Critical couplings of the tail (r − 2)²/r⁶ outside a hard core in two dimensions, from Birman–Schwinger traces

In the continuum in two dimensions, H = −∇² − g v(r) (ħ = 1, mass ½), with v(r) = (r − 2)²/r⁶ outside a hard core at r = 1, where the wavefunction vanishes. Bound states with |m| = 1 appear at couplings g₁ < g₂ < …. Bound the first two from the sums Tₙ = Σⱼ gⱼ⁻ⁿ, then repeat for |m| = 2 and for |m| = 3.

Bounds are rounded outwards (lower ones down, upper ones up). Percentages come from the printed numbers.

At zero energy the decaying radial function is f/r, with f″ − f′/r = −g v f and f(∞) = 1. It fits the core when the Jost function D(g) = f(1) vanishes. In f = Σ(−g)ⁿfₙ, with f₀ = 1, the step from v fₙ to fₙ₊₁ turns r^(−p) into r^(2−p)/((p − 2)p). With D = Σ(−g)ⁿdₙ:

v f₀ = 1/r⁴ − 4/r⁵ + 4/r⁶
f₁ = 1/(8r²) − 4/(15r³) + 1/(6r⁴)
d₁ = 1/8 − 4/15 + 1/6 = 1/40 = 0.025
v f₁ = 1/(8r⁶) − 23/(30r⁷) + 26/(15r⁸) − 26/(15r⁹) + 2/(3r¹⁰)
f₂ = 1/(192r⁴) − 23/(1050r⁵) + 13/(360r⁶) − 26/(945r⁷) + 1/(120r⁸)
d₂ = 1/192 − 23/1050 + 13/360 − 26/945 + 1/120 = 71/302400 ≈ 0.0002347884
v f₂ = 1/(192r⁸) − 359/(8400r⁹) + 3643/(25200r¹⁰) − 2453/(9450r¹¹) + 1987/(7560r¹²) − 271/(1890r¹³) + 1/(30r¹⁴)
f₃ = 1/(9216r⁶) − 359/(529200r⁷) + 3643/(2016000r⁸) − 223/(85050r⁹) + 1987/(907200r¹⁰) − 271/(270270r¹¹) + 1/(5040r¹²)
d₃ ≈ 1.148492×10⁻⁶
d₄ ≈ 3.438873×10⁻⁹, d₅ ≈ 6.943923×10⁻¹², d₆ ≈ 1.008855×10⁻¹⁴

Decimals are shown rounded, and later steps use unrounded values. D is the determinant Π(1 − g/gⱼ) of a positive kernel, so T₁ = d₁, T₂ = d₁T₁ − 2d₂, and so on by Newton's identities:

T₂ = 1/1600 − 71/151200 = 47/302400 ≈ 0.0001554233
T₃ = 47/12096000 − 71/12096000 + 250309/72648576000 = 21233/14529715200 ≈ 1.461350×10⁻⁶
T₄ ≈ 3.653375×10⁻⁸ − 3.649158×10⁻⁸ + 2.871231×10⁻⁸ − 1.375549×10⁻⁸ ≈ 1.499899×10⁻⁸
T₅ ≈ 1.591171×10⁻¹⁰, T₆ ≈ 1.713273×10⁻¹²

Positivity means Tₙ^(−1/n) < g₁ < Tₙ₋₁/Tₙ. By Bonferroni's inequalities, the first zero of D cut off at order n is a lower bound for odd n and an upper one for even n. A validated node count gives 91.612 < g₁ < 91.613, and brackets give each printed bound's relative error, from the middle of that interval.

n | Tₙ^(−1/n) | Tₙ₋₁/Tₙ | zero at order n
1 | 40.0 (56%) | none | 40.0 (56%)
2 | 80.2 (12%) | 160.9 (76%) | none
3 | 88.1 (3.8%) | 106.4 (16%) | 70.7 (23%)
4 | 90.3 (1.4%) | 97.5 (6.4%) | none
5 | 91.12 (0.54%) | 94.3 (2.9%) | 89.7 (2.1%)
6 | 91.41 (0.22%) | 92.9 (1.4%) | 91.85 (0.26%)

Four traces also define a 2×2 Ritz problem, (T₁ − gT₂)(T₃ − gT₄) = (T₂ − gT₃)², or g² − 755.6763g + 63263.20 = 0. Its roots G₁ ≈ 95.883 and G₂ ≈ 659.79 give g₁ ≤ 95.9, 1.4 times closer than T₃/T₄, and g₂ ≤ 660. Taking G₂⁻⁴ ≈ 5.28×10⁻¹² out of T₄ raises that trace's bound from 90.3617 to g₁ ≥ 90.3696, which removes 0.63% of its error. Taking G₁⁻² ≈ 0.00010877 out of T₂ gives g₂ ≥ 146, which is 23% below the node count's g₂ ≈ 189.35.

For |m| = 2, the divisor is (p − 2)(p + 2):
v f₀ = 1/r⁴ − 4/r⁵ + 4/r⁶
f₁ = 1/(12r²) − 4/(21r³) + 1/(8r⁴)
d₁ = 1/12 − 4/21 + 1/8 = 1/56 ≈ 0.01785714
v f₁ = 1/(12r⁶) − 11/(21r⁷) + 205/(168r⁸) − 53/(42r⁹) + 1/(2r¹⁰)
f₂ = 1/(384r⁴) − 11/(945r⁵) + 41/(2016r⁶) − 53/(3234r⁷) + 1/(192r⁸)
d₂ = 1/384 − 11/945 + 41/2016 − 53/3234 + 1/192 = 1129/9313920 ≈ 0.0001212164
v f₂ = 1/(384r⁸) − 667/(30240r⁹) + 167/(2160r¹⁰) − 83999/(582120r¹¹) + 47225/(310464r¹²) − 745/(8624r¹³) + 1/(48r¹⁴)
f₃ = 1/(23040r⁶) − 667/(2328480r⁷) + 167/(207360r⁸) − 83999/(68108040r⁹) + 9445/(8692992r¹⁰) − 149/(284592r¹¹) + 1/(9216r¹²)
d₃ ≈ 4.503817×10⁻⁷
d₄ ≈ 1.068711×10⁻⁹
T₂ = 1/3136 − 1129/4656960 = 89/1164240 ≈ 0.00007644472
T₃ = 89/65197440 − 1129/521579520 + 302329/223757614080 = 30859/55939403520 ≈ 5.516505×10⁻⁷
T₄ ≈ 9.850902×10⁻⁹ − 9.266355×10⁻⁹ + 8.042530×10⁻⁹ − 4.274845×10⁻⁹ ≈ 4.352232×10⁻⁹
Then g² − 1252.255g + 141160.3 = 0, so 123.12 ≤ g₁ ≤ 125.3 and, from T₃, 286 ≤ g₂ ≤ 1128.

For |m| = 3, the divisor is (p − 2)(p + 4):
v f₀ = 1/r⁴ − 4/r⁵ + 4/r⁶
f₁ = 1/(16r²) − 4/(27r³) + 1/(10r⁴)
d₁ = 1/16 − 4/27 + 1/10 = 31/2160 ≈ 0.01435185
v f₁ = 1/(16r⁶) − 43/(108r⁷) + 509/(540r⁸) − 134/(135r⁹) + 2/(5r¹⁰)
f₂ = 1/(640r⁴) − 43/(5940r⁵) + 509/(38880r⁶) − 134/(12285r⁷) + 1/(280r⁸)
d₂ = 1/640 − 43/5940 + 509/38880 − 134/12285 + 1/280 = 1753/22239360 ≈ 0.00007882421
d₃ ≈ 2.406817×10⁻⁷, d₄ ≈ 4.776390×10⁻¹⁰
T₂ = 961/4665600 − 1753/11119680 = 32243/667180800 ≈ 0.00004832723
T₃ = 999533/1441110528000 − 54343/48037017600 + 687917/952734182400 ≈ 2.843569×10⁻⁷
T₄ ≈ 4.081048×10⁻⁹ − 3.809356×10⁻⁹ + 3.454228×10⁻⁹ − 1.910556×10⁻⁹ ≈ 1.815364×10⁻⁹
Then g² − 1791.393g + 253980.8 = 0, so 153.20 ≤ g₁ ≤ 155.3 and, from T₃, 388 ≤ g₂ ≤ 1637.

In these two cases node counts give g₁ ≈ 123.40 and 153.44, and g₂ ≈ 438.79 and 578.52, so g₂/g₁ goes from 2.07 to 3.56 and 3.77. Bargmann's 1/T₁ now falls short of g₁ by 55% and 55%, and T₂^(−1/2) by 7.3% and 6.3%. These intervals don't order the second |m| = 1 level and the first |m| = 3 level, which the node count puts at g ≈ 189.35 and 153.44.